An electron in a layer with image forces, an electric field and a Robin wall: Temple and Lehmann bounds

In effective atomic units, H = −½ d²/dz² − 0.25/z + 0.25z acts in the 1D continuum region 0 < z < 4, with ψ = 0 at z = 0 and ∂ψ/∂z = 0.25ψ at z = 4. The 1/z term is the attraction to an image charge. The electric force is 0.25, towards the left wall. Enclose E, the second level.

Bounds, including intermediate ones, are rounded outwards (lower ones down, upper ones up). Gaps and percentages come from the printed numbers.

If E < ρ ≤ E₃, the third level, then (H − E)(H − ρ) ≥ 0. That gives Temple's E ≥ ⟨H⟩ − variance/(ρ − ⟨H⟩) whenever ⟨H⟩ < ρ. A polynomial with two nodes whose local energy Hψ/ψ is proved to exceed 2.16 shows that E₃ does too. Rounding down, take ρ = 2.1.

Put z = 4x and write ψ = f(x). On 0 < x < 1,
  Hf = [−x f″ − (2 − 32x²)f]/(32x).
The measure is dx, and f needs f(0) = 0 and f′(1) = f(1). The first three basis functions are
  f₁ = x,  Hf₁ = −1/16 + x²
  f₂ = 2x² − x³,  Hf₂ = −1/8 + (1/16)x + (1/16)x² + 2x³ − x⁴
  f₃ = 3x³ − 2x⁴,  Hf₃ = −(9/16)x + (9/16)x² + (1/8)x³ + 3x⁴ − 2x⁵
i, j | ⟨fᵢ, fⱼ⟩ | ⟨fᵢ, Hfⱼ⟩ | ⟨Hfᵢ, Hfⱼ⟩
1, 1 | 1/3 | 7/32 | 623/3840
1, 2 | 3/10 | 199/960 | 8749/53760
2, 2 | 29/105 | 677/3360 | 26959/161280
1, 3 | 4/15 | 431/2240 | 4261/26880
2, 3 | 1/4 | 961/5040 | 13339/80640
3, 3 | 29/126 | 31/168 | 301139/1774080

The 2×2 secular equation 13312ε² − 20672ε + 7133 = 0 has roots 0.51755 and 1.0354 (rounded up), so E ≤ 1.0354. Lehmann's vector, which maximizes the Temple bound, is near
  f = 9f₁ − 11f₂ = 9x − 22x² + 11x³,
  Hf = 13/16 − (11/16)x + (133/16)x² − 22x³ + 11x⁴,
with ⟨H⟩ = 3545/3424 ≈ 1.0353 and variance 0.05114. Subtracting 0.05114/1.065 ≈ 0.0480 gives E ≥ 0.9873.
The 3×3 secular equation 1892352ε³ − 7219968ε² + 7640384ε − 2282331 = 0 has roots 0.51734, 1.0263 and 2.2719 (rounded up), so E ≤ 1.0263. Lehmann's vector is near
  f = 3f₁ − 2f₂ − 2f₃ = 3x − 4x² − 4x³ + 4x⁴,
  Hf = 1/16 + x + (7/4)x² − (17/4)x³ − 4x⁴ + 4x⁵,
with ⟨H⟩ = 2437/2272 ≈ 1.0726 and variance 0.07371. Subtracting 0.07371/1.027 ≈ 0.0718 gives E ≥ 1.0008.

More polynomials close the gap, which is given relative to Δ = E₃ − E ≈ 1.15:
functions | Ritz upper | Temple with Ritz's vector | Lehmann lower | gap/Δ | seconds
2 | 1.036 | 0.987 | 0.987 | 0.043 | 0.002
3 | 1.027 | 0.951 | 1.002 | 0.022 | 0.003
4 | 1.0180 | 1.0095 | 1.0162 | 0.0016 | 0.005
5 | 1.017035 | 1.016776 | 1.016935 | 8.7e-5 | 0.006
7 | 1.0170282 | 1.0170239 | 1.0170259 | 2.0e-6 | 0.01
9 | 1.017028043 | 1.017028009 | 1.017028029 | 1.2e-8 | 0.01

At ρ = 2.1, raising the lower bound from 1.002 to 1.017028029 closes 60% of the 3-function gap.

Local-energy bounds on the same level as the outer wall moves:
outer wall's z | lower | upper
2.8 | 1.4355 | 1.4356
3.6 | 1.0779 | 1.0780
4 | 1.0170 | 1.0171
5.2 | 1.0488 | 1.0489
Enlarging the cavity from 4 to 5.2 raises the level, which couldn't happen with ψ = 0 on that wall.